29 particles with the Yukawa repulsion exp(−2r)/r in a periodic 3D cell

29 identical classical particles lie in a periodic cell of volume 29, which is a 1 : 1 : 2 box. They and their images interact by v(r) = exp(−2r)/r. Enclose e₀, the least value of the energy per particle e.

Bounds, including those on the frustration, are rounded outwards (lower ones down, upper ones up). Gaps come from the printed bounds.

The edges are 2.438, 2.438, 4.877, and the wave exp(2πik·x) with indices (n₁ n₂ n₃) has k² = q/23.785, where q = 4n₁² + 4n₂² + n₃². Take Ewald's split v = s + w with s = ∫ exp(−τr²) exp(−1/τ) dτ/√(πτ) over τ > π, and let a hat denote the Fourier transform. Then e = b + ½ Σ s(r) + ½ Σ m ŵ(k). The first sum is over a particle's partners and images, averaged over particles, and the second over k ≠ 0, with m = |Σ exp(2πik·x)|²/841. The constant is b = [ŵ(0) − w(0)]/2 = 0.840122. Both sums are nonnegative, so e₀ ≥ 0.8401.

A Bravais lattice fits if its reciprocal basis has integer indices with determinant ±29. The best found are:
basis | q | first three r (partners) | ½ Σ s | ½ Σ m ŵ | e, at most
(1 −1 −4) (2 −1 2) (1 2 −3) | 24, 24, 29 | 0.995 (2), 1.057 (2), 1.08 (2) | 0.024697 | 0.024250 | 0.88907
(2 −1 2) (1 2 2) (2 1 −3) | 24, 24, 29 | 0.995 (2), 1.026 (2), 1.08 (2) | 0.025580 | 0.024736 | 0.89044
(1 2 2) (0 2 −3) (2 −1 −3) | 24, 25, 29 | 0.94 (2), 1.08 (2), 1.131 (2) | 0.026896 | 0.024880 | 0.8919
(1 −1 −4) (2 1 2) (0 2 −3) | 24, 24, 25 | 0.995 (2), 1.016 (2), 1.026 (2) | 0.0277 | 0.0267 | 0.8946
The best of 304 numerical descents is lower by 0.00469. A particle's nearest partners average 1.1 at 1.02–1.03, 7.86 at 1.07–1.14, 1.24 at 1.15–1.16, 0.55 at 1.19, 0.55 at 1.21 and 0.28 at 1.26, and its verified energy gives e₀ ≤ 0.88438.

Following Delsarte and Yudin, move a function g(x) = Σ g_k cos(2πk·x)/29 from the first sum to the second. Both stay nonnegative if g lies below s summed over images and g_k ≥ −ŵ(k), and the bound rises by [g₀ − g(0)]/2. Linear programs find g, and Taylor bounds on boxes prove the inequality. Gaps are relative to the 0.0443 between b and the upper bound. Unused waves have g_k = 0, so their ½ Σ m ŵ is dropped, which is listed for the best trial on the same scale. The relaxed (dual) optimum can give an unused wave an impossible m ≤ −0.002, and the first with k² < 5.5 is named.
q up to | waves | lower bound | gap | dropped | violated | seconds
8 | 28 | 0.8418 | 96% | 49% | m(0 0 3) = −0.73 | 0.3
17 | 76 | 0.8567 | 62% | 45% | m(1 0 4) = −0.25 | 0.4
29 | 174 | 0.8660 | 41% | 5.9% | m(3 0 0) = −0.014 | 0.6
57 | 482 | 0.88002 | 9.8% | under 0.1% | m(3 2 3) = −0.064 | 1.3
85 | 854 | 0.88062 | 8.5% | under 0.1% | m(3 3 4) = −0.12 | 3.5
116 | 1332 | 0.88067 | 8.4% | under 0.1% | m(3 0 9) = −0.014 | 5.4
So 0.88067 ≤ e₀ ≤ 0.88438.

Some waves of the best certificate, with m averaged over those related by symmetry (uncertified; 0 means zero within the solvers' tolerance):
indices | number | q | k | ŵ | ŵ + g_k | m, relaxed | m, trial
(0 0 1) | 2 | 1 | 0.205 | 1.42 | 1.44 | 0 | 4×10⁻⁵
(0 0 2) | 2 | 4 | 0.410 | 0.507 | 0.514 | 0 | 0.0002
(1 0 0) | 4 | 4 | 0.410 | 0.507 | 0.509 | 0 | 2×10⁻⁵
(1 1 1) | 8 | 9 | 0.615 | 0.147 | 0.133 | 0 | 0.00061
(1 1 3) | 8 | 17 | 0.845 | 0.0300 | 0.0163 | 0 | 0.00062
(2 0 1) | 8 | 17 | 0.845 | 0.0300 | 0.0140 | 0 | 0.0050
(1 0 4) | 8 | 20 | 0.917 | 0.0175 | 0.00734 | 0 | 6×10⁻⁶
(2 0 2) | 8 | 20 | 0.917 | 0.0175 | 0.00459 | 0 | 0.0022
(2 1 0) | 8 | 20 | 0.917 | 0.0175 | 0.0026 | 0 | 0.0065
(2 1 1) | 16 | 21 | 0.940 | 0.0147 | 0.0014 | 0 | 0.0099
(1 1 4) | 8 | 24 | 1.005 | 0.00876 | 0.0013 | 0 | 0.0056
(2 1 2) | 16 | 24 | 1.005 | 0.00876 | 0 | 0.031 | 0.014
(0 0 5) | 2 | 25 | 1.025 | 0.00740 | 0.0010 | 0 | 0.033
(2 0 3) | 8 | 25 | 1.025 | 0.00740 | 0 | 0.059 | 0.0036
(1 0 5) | 8 | 29 | 1.104 | 0.00380 | 0 | 0.030 | 0.0039
(2 1 3) | 16 | 29 | 1.104 | 0.00380 | 0 | 0.38 | 0.46
(2 0 4) | 8 | 32 | 1.160 | 0.00234 | 0 | 0.077 | 0.011
(2 2 0) | 4 | 32 | 1.160 | 0.00234 | 0 | 0.068 | 0.0001
(1 1 5) | 8 | 33 | 1.178 | 0.00199 | 0 | 0.036 | 0.0040
(2 2 1) | 8 | 33 | 1.178 | 0.00199 | 0 | 0.067 | 0.0017
(0 0 6) | 2 | 36 | 1.230 | 0.00123 | 0 | 0.80 | 0.91
Over all waves, and from unrounded values, the trial's ½ Σ (ŵ + g_k) m is 65% of the gap, with 9% from (1 1 1), and its pairs' s − g is the rest.

The infinite fcc crystal has e = 0.88017. This cell provably frustrates it, by between 0.00050 and 0.0043 per particle.